The lowest [3,1]S level of four electrons on a many-valley donor of charge 4: Temple's bound with correlated Gaussians

In an isotropic effective-mass model, four electrons with spin and valley labels are bound to a fixed charge Z = 4. In the continuum and in effective hartree, H = Σᵢ(pᵢ²/2 − 4/rᵢ) + Σᵢ<ⱼ 1/rᵢⱼ. The sector [3,1]S has an orbital function of Young symmetry [3,1] (three electrons can share an orbital, but not four), L = 0 and even parity, with multiplets at E₁ ≤ E₂ ≤ …. Enclose E₁.

Bounds and ranges are rounded outwards (lower ends down, upper ends up), with c and η rounded up, and ρ − U down. The tables' gaps and shares come from the printed numbers.

Without repulsion [3,1]S begins with 1s³2s at −26; 1s³3s at −24.889. With hydrogenic orbitals of charge ζ, the repulsion in 1s³2s [3,1]S is, in Slater integrals, 3F⁰(1s,1s) + 3F⁰(1s,2s) − G⁰(1s,2s) = (15/8 + 17/27 − 16/729)ζ ≤ 2.4827ζ. So E₁ ≤ (13/8)(ζ² − 8ζ) + 2.4827ζ, or −17.017 at ζ = 3.24. Temple's inequality needs a proved ρ ≤ E₂ above the trial energy U, and −24.889 falls 7.9 short of this one. Bazley's inequality 1/r₁₂ ≥ P(P r₁₂ P)⁻¹P gives solvable Hamiltonians below H, where P projects on pairs from a set of hydrogenic and compact Slater-type orbitals. All omitted orbitals of each l are lowered to the first of them (marked ≥) and feel no repulsion, so the lowest state that uses one is infinitely degenerate, and caps every bound.
orbitals | states | cap (core + omitted orbitals) | E₁ ≥ | E₂ ≥
no repulsion | – | – | −26 | −24.889
1s–3s | 15 | [3]S + ≥4s at −18.880 | −18.880 | −18.880
1s–7s, 2p + 9 compact | 4570 | [3]S + ≥8s at −17.538 | −17.635 | −17.538
1s–9s, 2p + 9 compact | 7037 | [3]S + ≥10s at −17.493 | −17.635 | −17.493
1s–9s, 2p + 14 compact | 16973 | [3]S + ≥10s at −17.463 | −17.603 | −17.463
1s–9s, 2p + 25 compact | 78703 | [3]S + ≥10s at −17.436 | −17.578 | −17.438
We take ρ = −17.438.

Let ψ be a normalized sum of Gaussians exp(−Σ aᵢⱼ rᵢ·rⱼ), projected on [3,1]S. Put U = ⟨H⟩, R = (H − U)ψ and σ = ‖R‖. No spectrum lies between E₁ and ρ, so ⟨(H − E₁)(H − ρ)⟩ ≥ 0, which is Temple's E₁ ≥ U − σ²/(ρ − U). Gaussians lack cusps, so it can pay to discount R at high momenta. Inserting a weight 1/(H + c) > 0 replaces σ² by (ρ + c)⟨R,(H + c)⁻¹R⟩. Split H into kinetic and potential energy, T + V. In this sector H ≥ −17.578, so a dilation gives 0.92T + V ≥ −17.578/0.92. Hence H + c ≥ 0.08(T + 4) for c = 19.43 ≥ 0.08 × 4 + 17.578/0.92. As (ρ + c)/0.08 ≤ 24.9, the weighted bound is E₁ ≥ U − 24.9η/(ρ − U), for any η ≥ ⟨R,(T + 4)⁻¹R⟩. In ball arithmetic, with gaps relative to a binding energy of about 0.216:
Gaussians | U | ρ − U | σ² | Temple | η | weighted | its gap | seconds
1 | −16.03 | not positive | 174 | no bound | 1.43 | no bound | – | 0.04
8 | −17.4839 | 0.0459 | 55.6 | −1229 | 0.0293 | −33.4 | 7400% | 0.4
30 | −17.5136 | 0.0756 | 16.0 | −230 | 0.00218 | −18.232 | 333% | 2.9
80 | −17.51613 | 0.0781 | 7.59 | −114.7 | 2.81×10⁻⁴ | −17.6058 | 42% | 12
200 | −17.516398 | 0.0783 | 2.55 | −50.1 | 2.50×10⁻⁵ | −17.52435 | 3.7% | 66
450 | −17.5164203 | 0.0784 | 0.789 | −27.6 | 2.49×10⁻⁶ | −17.517212 | 0.37% | 380

To get η, use 1/(T + 4) ≤ 2.61 Σ t·exp(−tT) over t = 0.1, 0.01, …. For three of the bases, here is ⟨R,exp(−tT)R⟩ with its rounded share of the sum. At all smaller t it's replaced by σ².
t | eight Gaussians | 80 Gaussians | 450 Gaussians
0.1 | 0.0191 (17%) | 1.24×10⁻⁴ (12%) | 1.09×10⁻⁶ (11%)
0.01 | 0.393 (35%) | 0.00376 (35%) | 3.23×10⁻⁵ (34%)
0.001 | 3.12 (28%) | 0.0315 (29%) | 2.68×10⁻⁴ (28%)
10⁻⁴ | 16.3 (15%) | 0.160 (15%) | 0.00144 (15%)
10⁻⁵ | – | 0.643 (6.0%) | 0.00641 (6.7%)
10⁻⁶ | – | 2.84 (2.6%) | 0.0271 (2.8%)
10⁻⁷ | – | – | 0.0936 (0.98%)
the rest | 55.6 (5.5%) | 7.59 (0.78%) | 0.789 (0.92%)

The last bound loses 24.9 × 2.49×10⁻⁶/0.0784 = 7.91×10⁻⁴, where Temple's loses 0.789/0.0784 = 10.1. Down the ladder the residual's effective kinetic energy σ²/η runs 120, 1900, 7300, 27000, 100000, 320000, against ⟨T⟩ ≈ 17.5. The earlier U lie 1.0, 1.1, 1.3, 1.0 and 0.89 times their η above the last U, whereas the bound has to allow for an error of 318η. The weighted bound first beats the comparison's −17.578 at 200 Gaussians. With ρ = −24.889, −18.880 or −17.538 there would be no bound. Choosing the share of T and c afresh, the last gap would be 1.2% with ρ = −17.493, 0.54% with ρ = −17.463 and 0.22% if ρ reached −17.378, a separate upper bound on E₂.

Thus −17.517212 ≤ E₁ ≤ −17.5164203, with the lower bound from the weighted column at 450 Gaussians. The [3,1]S continuum starts at the lowest [3]S level of three electrons, which a separate calculation puts in [−17.29996, −17.29995]. So E₁ is bound by 0.21646 to 0.21727. By Eckart, at most (U − E₁)/(ρ − E₁) ≤ 7.92×10⁻⁴/0.0792 ≤ 0.010 of ψ's weight is in other levels. Uncertified, ψ has ⟨rᵢ⟩ = 1.227, ⟨rᵢⱼ⟩ = 2.126, ⟨1/rᵢ⟩ = 2.6242 and ⟨1/rᵢⱼ⟩ = 1.159, so ⟨V⟩ = −16 × 2.6242 + 6 × 1.159 ≈ −35.03.

The same method at other charges:
Z | ρ without repulsion | ρ with Bazley's | Gaussians | U | η | weighted
6 | −56 | −44.257 | 450 | −45.0315986 | 3.43×10⁻⁶ | −45.031877
10 | −155.56 | −135.27 | 450 | −139.0920678 | 8.30×10⁻⁶ | −139.092572
18 | −504 | −466.61 | 450 | −483.226605 | 2.25×10⁻⁵ | −483.227592